Exact dimer ground states of a spin-½ chain with two dimers per cell

Each cell n ∈ ℤ has spins aₙ, bₙ, cₙ and dₙ of length ½ (ħ = 1), in that order. With Tₙ = aₙ + bₙ and Uₙ = cₙ + dₙ,

H = D + λV, D = Σₙ [0.5 Tₙ² + 0.5 Uₙ²], V = Σₙ [cₙ·Tₙ + 2 aₙ·Uₙ + 2 dₙ₊₁·Uₙ].

Singlets on these dimers have energy 0. Bracket the range −λ₋ ≤ λ ≤ λ₊ in which no state is lower.

Bounds are rounded outwards (lower ones down, upper ones up), but values after ≈ are rounded to the nearest. Percentages come from the printed bounds.

If C is a spin, or a sum of spins, outside a dimer of total spin T, and has length at most ℓ, then −r T²/2 ≤ C·T ≤ ℓ T²/2, with r = 1 for ℓ = ½ and ℓ + 1 otherwise, the triplet being the worst case. H ≥ 0 as long as each dimer's term in D pays for its terms in λV.

For λ > 0, the terms of V, grouped by dimer, obey cₙ·Tₙ ≥ −Tₙ²/2 and 2 (aₙ + dₙ₊₁)·Uₙ ≥ −4 Uₙ²/2, so λ₊ ≥ 1/4. H is also the sum of the translates of

0.5 T₂² + (1/3) U₁² + (1/6) U₂² + λ[c₂·T₂ + 2 a₂·U₂ + 2 d₂·U₁],

which on c₁…d₂ first turns negative at |λ| = 0.3484 for total spin 0, 0.3507 for 1 and 0.8897 for 2 (and no sooner for any other), so λ₊ ≥ 0.348.

Any state with ⟨λV⟩ < 0 wins once |λ| > ⟨D⟩/|⟨V⟩|. Trial states that gained little or nothing are left out. As a product state that repeats every two cells, couple a₁ + d₂ (spin 1) with c₁ to total spin ½, pointing up, so that, for example, ⟨a₁·c₁⟩ = −1/2, ⟨aᶻ₁⟩ = 1/3 and ⟨cᶻ₁⟩ = −1/6; likewise a₂ + d₃ with c₂, pointing down; point b₂ up and b₁ down. Per cell this has ⟨D⟩ = 25/18 and ⟨V⟩ = −103/36, so λ₊ ≤ 50/103 ≈ 0.4854. The best state of a finite run, with singlets elsewhere, gives λ₊ ≤ 0.4383 on a₁…d₂ (total spin 1) and 0.4093 on a₁…d₃ (1). Matrix-product states of bond dimension χ give λ₊ ≤ 1.2531/3.1171 ≤ 0.4021 (χ = 4), 0.9533/2.5313 ≤ 0.3767 (χ = 8) and 0.8964/2.3922 ≤ 0.3748 (χ = 16). Sharing each term among its copies in a cluster, equally or optimally, gives these lower bounds on λ₊:

best cluster tried of each length | equal shares | optimized | short of 0.3748 by | time
c₁…d₂ | 0.331 | 0.348 | 7.2% | 0.03 s
b₁…d₂ | 0.331 | 0.348 | 7.2% | 0.03 s
a₁…d₂ | 0.311 | 0.351 | 6.4% | 0.05 s
a₁…a₃ | 0.311 | 0.351 | 6.4% | 0.07 s
c₁…d₃ | 0.329 | 0.362 | 3.4% | 0.2 s
b₁…d₃ | 0.329 | 0.362 | 3.4% | 0.6 s
a₁…d₃ | 0.331 | 0.363 | 3.1% | 3 s

So 0.363 ≤ λ₊ ≤ 0.3748. The lower bound comes from the row a₁…d₃, and the upper from the state with χ = 16, by separate certificates that are not printed.

For λ < 0, the terms of −V, grouped by dimer, obey −cₙ·Tₙ ≥ −(1/2) Tₙ²/2 and −2 (aₙ + dₙ₊₁)·Uₙ ≥ −2 Uₙ²/2, so λ₋ ≥ 1/2. H is also the sum of the translates of

0.5 T₂² + 0.31 U₁² + 0.19 U₂² + λ[c₂·T₂ + 2 a₂·U₂ + 2 d₂·U₁],

which on c₁…d₂ first turns negative at |λ| = 1.2296 for total spin 0, 0.6358 for 1, 0.6436 for 2 and 0.8000 for 3, so λ₋ ≥ 0.635.

As a product state that repeats every cell, point a₁, c₁, d₁ up and b₁ down. Per cell this has ⟨D⟩ = 3/2 and ⟨V⟩ = 2, so λ₋ ≤ 3/4. Finite runs give λ₋ ≤ 0.7300 on a₁…d₂ (total spin 1) and 0.6811 on a₁…d₃ (1). Matrix-product states give λ₋ ≤ 1.2182/1.8677 ≤ 0.6523 (χ = 4) and 1.1672/1.8007 ≤ 0.6482 (χ = 8). The shares printed above for c₁…d₂ are rounded, so its optimized bound below is higher. Clusters give these lower bounds on λ₋:

best cluster tried of each length | equal shares | optimized | short of 0.6482 by | time
c₁…d₂ | 0.570 | 0.636 | 1.9% | 0.02 s
b₁…d₂ | 0.570 | 0.636 | 1.9% | 0.02 s
a₁…d₂ | 0.493 | 0.6369 | 1.7% | 0.05 s
a₁…a₃ | 0.493 | 0.6369 | 1.7% | 0.07 s
c₁…d₃ | 0.5209 | 0.6413 | 1.1% | 0.2 s
b₁…d₃ | 0.5209 | 0.6413 | 1.1% | 0.5 s
a₁…d₃ | 0.541 | 0.6421 | 0.94% | 3 s

So 0.6421 ≤ λ₋ ≤ 0.6482. The lower bound comes from the row a₁…d₃, and the upper from the state with χ = 8, by separate certificates that are not printed.